Bazley's bounds for two charged anyons with statistics parameter 1/4 in a trap

Two anyons in a plane gain the phase exp(iπα), α = 1/4, on exchange, and their wavefunction vanishes at contact. They have H = ½(p₁² + p₂² + r₁² + r₂²) + V in oscillator units, with V = 5/r at distance r. E is the third level with relative angular momentum α and an unexcited centre of mass.

Bounds are rounded outwards (lower ones down, upper ones up). Gaps and other percentages come from the printed numbers.

Write the state as f(r) times the free r^(1/4) exp(−r²/4). On f, H = 9/4 + K + V, and means ⟨…⟩ have the weight r^(3/2) exp(−r²/2). Here Krᵏ = k rᵏ − k(k + 1/2) rᵏ⁻², so Kr² = −5 + 2r² and Kr⁴ = −18r² + 4r⁴. ⟨Krᵏ⟩ = 0 and ⟨r⟩ = μ = √2 Γ(7/4)/Γ(5/4) ≈ 1.433966 give ⟨r²⟩ = 5/2, ⟨r³⟩ = (7/2)μ, ⟨r⁴⟩ = 45/4, ⟨r⁵⟩ = (77/4)μ, ⟨r⁶⟩ = 585/8, ⟨r⁷⟩ = (1155/8)μ, ⟨r⁸⟩ = 9945/16 and ⟨r⁹⟩ = (21945/16)μ.

K has eigenfunctions f₀ = 1, f₁ = 1 − (2/5)r² and f₂ = 1 − (4/5)r² + (4/45)r⁴, at 0, 2 and 4, and ⟨f₁²⟩ = ⟨1 − (4/5)r² + (4/25)r⁴⟩ = 1 − 2 + 9/5 = 4/5 and ⟨f₂²⟩ = ⟨1 − (8/5)r² + (184/225)r⁴ − (32/225)r⁶ + (16/2025)r⁸⟩ = 1 − 4 + 46/5 − 52/5 + 221/45 = 32/45. If P projects on the first n, Schwarz's inequality gives Bazley's V ≥ P(PV⁻¹P)⁻¹P. K plus this smaller operator is an n × n matrix with all other levels untouched, so its levels are lower bounds. V⁻¹ = r/5 needs
⟨f₀|r|f₀⟩ = ⟨r⟩ = μ
⟨f₀|r|f₁⟩ = ⟨r − (2/5)r³⟩ = μ − (7/5)μ = −(2/5)μ
⟨f₁|r|f₁⟩ = ⟨r − (4/5)r³ + (4/25)r⁵⟩ = μ − (14/5)μ + (77/25)μ = (32/25)μ
⟨f₀|r|f₂⟩ = ⟨r − (4/5)r³ + (4/45)r⁵⟩ = μ − (14/5)μ + (77/45)μ = −(4/45)μ
⟨f₁|r|f₂⟩ = ⟨r − (6/5)r³ + (92/225)r⁵ − (8/225)r⁷⟩ = μ − (21/5)μ + (1771/225)μ − (77/15)μ = −(104/225)μ
⟨f₂|r|f₂⟩ = ⟨r − (8/5)r³ + (184/225)r⁵ − (32/225)r⁷ + (16/2025)r⁹⟩ = μ − (28/5)μ + (3542/225)μ − (308/15)μ + (1463/135)μ = (976/675)μ.
Normalized, V⁻¹ ≈ [[0.2868, −0.1283, −0.03023], [−0.1283, 0.4589, −0.1758], [−0.03023, −0.1758, 0.5831]], which is inverted before rounding.
For n = 3, inverting and adding K gives [[4.1887, 1.4176, 0.6444], [1.4176, 4.9434, 0.9606], [0.6444, 0.9606, 6.0378]], with third eigenvalue 7.190. Merging all its eigenvalues, 3.097, 4.883 and 7.190, with the untouched 6, 8, … leaves E − 9/4 ≥ 6.000.

Rayleigh–Ritz in the same functions gives upper bounds. Here are the bounds on E − 9/4, with gaps relative to V's shift of this level, about 2.72.
n | lower | upper | gap
3 | 6.000 | 9.955 | 145%
4 | 6.707 | 6.735 | 1.0%
8 | 6.710 | 6.729 | 0.70%
16 | 6.7155 | 6.7241 | 0.32%
32 | 6.7182 | 6.7225 | 0.16%
The last step divides the gap by 0.32/0.16 ≈ 2.0 ≈ 2^1.0, and 76% of the rest is the lower bound's, measured from the middle of the final enclosure. Even functions miss the cusp f′(0)/f(0) = 10/3. Inner projections and Rayleigh–Ritz on 8 powers of r, odd ones included (30 ms), give 6.721447388 ≤ E − 9/4 ≤ 6.721447450. Altogether 8.971447388 ≤ E ≤ 8.971447450.